Band minimum with Rashba spin–orbit coupling, in a square lattice with plane group p4mm

A spin-½ particle in the infinite plane has H = p² + 0.8 p₁σy − 0.8 p₂σx + V, where p₁ and p₂ are the components of −i∇ along ∇x and across it (on the side of ∇y), and

V = −2 C₁
C₁ = cos 2x cos y + cos x cos 2y

Lengths are in units of a/2π and energies of (2πħ/a)²/2m, for a square of side a. Reciprocal vectors G = (h, j) have integer entries, and |G|² = h² + j². Bound its least energy E₁ over all Bloch vectors.

Bounds are rounded outwards (lower ones down, upper ones up), and squared distances are rounded up. Percentages come from the printed numbers.

Term by term, V ≥ v = −(2×2) = −4. First bound E₀, the least energy of p² + V, whose eigenfunction is positive and so fully symmetric.

function | t = p² | mean square
f₁ = 1 | 0 | 1
f₂ = cos x cos y | 2 | 1/4
f₃ = cos 2x + cos 2y | 4 | 1
f₄ = cos 2x cos y + cos x cos 2y | 5 | 1/2
f₅ = cos 3x cos y + cos x cos 3y | 10 | 1/2
f₆ = cos 4x + cos 4y | 16 | 1
f₇ = cos 3x cos 3y | 18 | 1/4
f₈ = cos 4x cos 2y + cos 2x cos 4y | 20 | 1/2

C₁f₁ = f₄
Vf₁ = −2 f₄
C₁f₄ = (1/2) f₁ + (1/2) f₂ + (1/4) f₃ + (1/2) f₅ + (1/4) f₆ + (1/2) f₇ + (1/4) f₈
Vf₄ = −f₁ − f₂ − 0.5 f₃ − f₅ − 0.5 f₆ − f₇ − 0.5 f₈

Orthogonal to f₁ and f₄, p² + V ≥ t + v ≥ 1 − 4 = −3. So E = −3.001 is a lower bound if the Schur complement of p² + V − E on f₁ and f₄ is nonnegative. Each other function lowers that by at most the product of its couplings over t + v − E, which leaves [[a, b], [b, c]], with
a = 3.001
c = 4.0005 − 0.25/1.001 − 0.25/3.001 − 0.5/9.001 − 0.25/15.001 − 0.25/17.001 − 0.125/19.001 ≥ 3.5739
b = −1
As a > 0 and ac ≥ b², E₀ ≥ −3.001. From above, f₁ + u f₄ has energy (−2 u + 2.5 u²)/(1 + 0.5 u²), and u = 0.37 gives E₀ ≤ −0.372. More functions give −0.4515 ≤ E₀ ≤ −0.4514.

Without V the least energy is min [p² − 0.8 |p|] = −0.16, so E₁ ≥ −4.160. Multiplying the minimizing spinor plane wave by that eigenfunction gives E₁ ≤ E₀ − 0.16 ≤ −0.611. Completing squares, H = (p₁ + 0.4σy)² + (p₂ − 0.4σx)² − 0.32 + V. A gauge field, even a matrix one, can't bring the kinetic energy below that of the spinor's modulus, so this diamagnetic inequality gives E₁ ≥ E₀ − 0.32 ≥ −0.772. Or give a share s of p² to the spin terms and the rest to V, and add the two parts' least energies. These rows include the best of s = 0.1, 0.2, …, 0.9:

s | spin part ≥ | lattice part ≥ | E₁ ≥
0.1 | −1.600 | −0.530 | −2.130
0.3 | −0.534 | −0.791 | −1.325
0.5 | −0.320 | −1.194 | −1.514

V's symmetries, with the spin turned to match, and time reversal leave 1/8 of the zone, a triangle with corners Γ = (0, 0), X = (1/2, 0) and M = (1/2, 1/2). Keep 354 spinor waves, and use H ≥ p² − 0.8 |p| − 4 on the rest, with |p| ≥ |G| − max |k|, in a Schur complement at energy 0.5, to get a lower matrix. Cut the domain into cells, and let μ be the lower matrix's least eigenvalue at k, which is at most the lowest band there. For any point c, μ − |k − c|² is concave in k, so its least value at the corners bounds the whole cell. With rounded entries, eight triangles give E₁ ≥ −0.700:

corners | μ there | c | squared distance to c | least difference
Γ, (1/4, 0), (1/4, 1/4) | −0.633, −0.669, −0.683 | (0.2, 0.15) | 0.063, 0.025, 0.013 | −0.696
(1/4, 0), (3/8, 1/8), (1/4, 1/4) | −0.669, −0.682, −0.683 | (0.27, 0.15) | 0.023, 0.012, 0.011 | −0.694
(1/4, 0), X, (3/8, 1/8) | −0.669, −0.675, −0.682 | (0.39, 0.04) | 0.022, 0.014, 0.008 | −0.691
(1/4, 1/4), (3/8, 1/8), (1/2, 1/4) | −0.683, −0.682, −0.685 | (0.38, 0.25) | 0.017, 0.016, 0.015 | −0.700
(1/4, 1/4), (3/8, 1/4), (3/8, 3/8) | −0.683, −0.686, −0.684 | (0.32, 0.3) | 0.008, 0.006, 0.009 | −0.693
(3/8, 1/8), X, (1/2, 1/4) | −0.682, −0.675, −0.685 | (0.49, 0.15) | 0.014, 0.023, 0.011 | −0.698
(3/8, 1/4), (1/2, 1/4), (3/8, 3/8) | −0.686, −0.685, −0.684 | (0.43, 0.3) | 0.006, 0.008, 0.009 | −0.693
(3/8, 3/8), (1/2, 1/4), M | −0.684, −0.685, −0.671 | (0.48, 0.35) | 0.012, 0.011, 0.023 | −0.696

Ritz's value at (21/64, 5/16), found by the bisection below, gives E₁ ≤ −0.685526. The slack is the distance to the best upper bound, as a share of E₀ − E₁ ≈ 0.234. Now bisect the worst cell repeatedly, each half keeping its parent's bound if that is better. Here the corner values and distances aren't rounded.

method | E₁ ≥ | slack | time
diamagnetic | −0.772 | 37% | –
sharing, s = 0.3 | −1.325 | 273% | –
one triangle | −0.779 | 40% | 0.2 s
eight triangles | −0.699 | 5.8% | 2.0 s
30 triangles | −0.6874 | 0.80% | 7.6 s
120 triangles | −0.685559 | 0.014% | 32 s

So −0.685559 ≤ E₁ ≤ −0.685526. At Γ the band is at least −0.633, so the minimum isn't there. The spin terms gain between 1.46 and 1.47 times what they do without V. At other couplings:

spin–orbit terms times | E₀ − E₁ | without V | a near-best k
0.5 | [0.055, 0.056] | 0.040 | (0.14, 0.14)
1 | [0.234, 0.235] | 0.160 | (0.33, 0.31)
1.5 | [0.547, 0.548] | 0.360 | (0.50, 0.47)